Ground state of 8 particles with the image-screened repulsion 1/r − 1/√(r² + 1) in a 2D harmonic trap

8 identical classical particles move in 2 dimensions, each with the energy U = ρ²/2 at distance ρ from the centre. Each of the 28 pairs adds v = 1/r − 1/√(r² + 1), with r the straight-line distance. Enclose the lowest energy E₀ over all configurations.

Bounds, including the cost of any other n, are rounded outwards (lower ones down, upper ones up). Gaps come from the printed bounds.

The tangent in r² at r = 1.51 gives v ≥ 0.24932 − 0.061058r² (rounded outwards). As Σ_pairs r² ≤ 8 Σρ², each particle is left with U − 0.488464ρ² ≥ 0, and E₀ ≥ 6.98. A regular 8-gon at ρ = 1.13 has the distances 0.865, 1.598, 2.088, 2.26. Unrounded, they give v = 0.3999, 0.09530, 0.04698, 0.03784, with U = 0.63845, so E₀ ≤ 9.597.

The best of 600 numerical descents (7 mirror lines), with its particles grouped by ρ, and with distances and energies from the unrounded positions:
particles | ρ | azimuths φ (°) | nearest r | ΣU | Σv within
1 | 0 | – | 1.174 | 0 | 0
7 | 1.174 | 0 51 103 154 206 257 309 | 1.019 | 4.822351 | 2.688933
Pairs between rows add 1.424009. The total, verified and rounded up, gives E₀ ≤ 8.93530.

Let K(x, x′) = Σ_m K_m(ρ, ρ′) cos m(φ − φ′). If each K_m is a positive semidefinite form in a few functions of ρ, then Σ_ij K, with i = j included, is a sum of squares. Subtracting it and sharing the one-body terms among the pairs gives E₀ ≥ 28 min [v − 2K(x, x′) + W(x) + W(x′)] with W = [U − K(x, x)]/7. With functions adapted to the trial configuration above, a semidefinite program picks K at sampled positions, and the minimum is then bounded rigorously on small cells, and far out by the growth of U. Its dual, the relaxed optimum, is a pair distribution that no configuration need have. The table gives its (uncertified) particle count and mean ρ in zones cut midway between the rows above. Gaps are relative to 8a|v′(a)| = 4.99, with a = 1.02 the median nearest distance.
functions for m = 0, 1, … | relaxed optimum | lower bound | gap | seconds
2 1 1 | 1.07 at 0.06, 6.93 at 1.05 | 7.70 | 25% | 5.6
3 2 1 1 | 0.01 at 0.24, 7.99 at 1.01 | 8.494 | 8.8% | 5.6
4 3 2 2 1 1 1 | 1.02 at 0.1, 6.98 at 1.16 | 8.8884 | 0.94% | 5.5
6 4 3 3 3 2 2 1 1 1 | 1 at ≈0, 7 at 1.17 | 8.93486 | 0.0088% | 8.8

A harmonic costs nothing on a thin ring where its own sum vanishes. On the trial's largest row, the unrounded angles give Σ_ij cos m(φ − φ′) = 0, 0, 0, 0, 0, 0, 49, 0, 0 for m = 1 to 9. Most of the best kernel's gap of 0.00044 is lost in passing from sampled positions to whole cells.

The number n of particles with ρ < 0.5625 is 1 in the trial and 1 in the best kernel's relaxed optimum. Once n is fixed, pairs with two, one or no particles there can have separate minima. For n = 1 a new kernel gives 7 × 0.31834542 + 21 × 0.31935709 ≥ 8.93491. One more kernel is made for n = 0 and one for n = 2 to 8 together (26 s in all), and each n takes the best bound from any kernel, the earlier ones included:
n | E, at least
0 | 9.06032
1 | 8.93491
2 | 9.00244
3 | 9.10656
4 to 8 | 9.21514
Every ground state thus has n = 1, and any other n costs at least 0.067 more. In all, 8.93491 ≤ E₀ ≤ 8.93530, a gap of 0.0078% against the tangent's 39%.